Sharing the kinetic energy among the terms of the potential −2/r^(3/2) − 1/√r in four dimensions

In the continuum in four dimensions, H = −∇² + V(r) (ħ = 1, mass ½), with V(r) = −2/r^(3/2) − 1/√r. Bound the lowest level E for ℓ = 0, ℓ = 2 and ℓ = 4 by splitting H into two one-term problems. Errors, in brackets, are relative to the binding energy.

Bounds are rounded outwards (lower ones down, upper ones up), and the scaled levels ε are rounded down. Errors come from the printed numbers.

Give each term a share x of T = −∇². The lowest level of a sum is at least the sum of the lowest levels, which by scaling are 16ε/x³ for −2/r^(3/2) and ε/x^(1/3) for −1/√r. Each ε is the level for coefficients of unit size. It depends on λ, where the centrifugal term is (λ² − ¼)/r². Validated node counts bound ε from below. The best shares make ⟨T⟩ equal in the pieces' own ground states. Next, λ²/r² can have its own shares y, so that a piece's kinetic part is proportional to x(−d²/dr² − 1/(4r²)) + yλ²/r², and its own λ is λ√(y/x). The best y make the pieces agree on ⟨1/r²⟩ too. Moments are uncertified, as is a piece's slack, which is its energy in the true state minus its lowest level. Errors are measured from the middle of the true level's interval.

For ℓ = 0, λ = 1, and the true level has −1.08868 < E < −1.08867, ⟨T⟩ ≈ 1.54 and ⟨1/r²⟩ ≈ 1.12. With ε = −0.0178006 and −0.34284, equal shares give −2.2785 − 0.4320, or E ≥ −2.72 (150%), and ⟨T⟩ ≈ 13.7 and 0.288. Shares 0.86 and 0.14 give −0.4478 − 0.6603, or E ≥ −1.109 (1.9%), with ⟨T⟩ ≈ 1.56 and 1.57, and ⟨1/r²⟩ ≈ 1.17 and 0.968. With both kinds of share:
term | x | y | own λ | ε | level | ⟨1/r²⟩ | share of slack
−2/r^(3/2) | 0.74 | 0.906 | 1.1065 | −0.0112429 | −0.44392 | 1.13 | 26%
−1/√r | 0.26 | 0.094 | 0.60128 | −0.413623 | −0.64806 | 1.13 | 74%
This sums to E ≥ −1.0920 (0.31%), so y removes 84% of the error. The radial function exp(−½r/b) has ⟨H⟩ ≈ 0.25/b² − 0.443113/b^(3/2) − 0.553892/√b. At b = 0.412 that is 1.4728 − 1.6756 − 0.8629, so E ≤ −1.065 (2.2%). The radial function exp(−½(r/b)^0.78) has ⟨H⟩ ≈ 0.0663448/b² − 0.167082/b^(3/2) − 0.391803/√b. At b = 0.208 that is 1.53349 − 1.76131 − 0.85908, so E ≤ −1.0869 (0.16%).

For ℓ = 2, λ = 3, and the true level has −0.2552914 < E < −0.2552913, ⟨T⟩ ≈ 0.132 and ⟨1/r²⟩ ≈ 0.0125. With ε = −0.0000746152 and −0.200595, equal shares give −0.00955 − 0.25273, or E ≥ −0.2623 (2.7%), and ⟨T⟩ ≈ 0.0573 and 0.168. Shares 0.405 and 0.595 give −0.01797 − 0.23850, or E ≥ −0.2565 (0.47%), with ⟨T⟩ ≈ 0.133 and 0.134, and ⟨1/r²⟩ ≈ 0.0133 and 0.0123. With both kinds of share:
term | x | y | own λ | ε | level | ⟨1/r²⟩
−2/r^(3/2) | 0.2 | 0.436 | 4.4294 | −0.00000883644 | −0.0176729 | 0.0125
−1/√r | 0.8 | 0.564 | 2.5189 | −0.220614 | −0.2376492 | 0.0125
This sums to E ≥ −0.255323 (0.012%), so y removes 97% of the error. The radial function r² exp(−½r/b) has ⟨H⟩ ≈ 0.25/b² − 0.1142402/b^(3/2) − 0.3712806/√b. At b = 1.37 that is 0.1331984 − 0.0712423 − 0.3172064, so E ≤ −0.255250 (0.016%).

For ℓ = 4, λ = 5, and the true level has −0.16880612 < E < −0.16880611, ⟨T⟩ ≈ 0.0709 and ⟨1/r²⟩ ≈ 0.00255. With ε = −0.00000449113 and −0.149577, equal shares give −0.0006 − 0.1885, or E ≥ −0.190 (13%), and ⟨T⟩ ≈ 0.00345 and 0.126. Shares 0.235 and 0.765 give −0.005537 − 0.163548, or E ≥ −0.16909 (0.17%), with ⟨T⟩ ≈ 0.0707 and 0.0713, and ⟨1/r²⟩ ≈ 0.00264 and 0.00254. With both kinds of share:
term | x | y | own λ | ε | level | ⟨1/r²⟩
−2/r^(3/2) | 0.096 | 0.248 | 8.0364 | −0.000000302705 | −0.00547427 | 0.00254
−1/√r | 0.904 | 0.752 | 4.5603 | −0.157932 | −0.16333553 | 0.00255
This sums to E ≥ −0.1688098 (0.0022%), so y removes 99% of the error. The radial function r⁴ exp(−½(r/b)^1.1) has ⟨H⟩ ≈ 0.46390064/b² − 0.0899484/b^(3/2) − 0.34820477/√b. At b = 2.56 that is 0.07078562 − 0.02196006 − 0.21762798, so E ≤ −0.1688024 (0.0022%).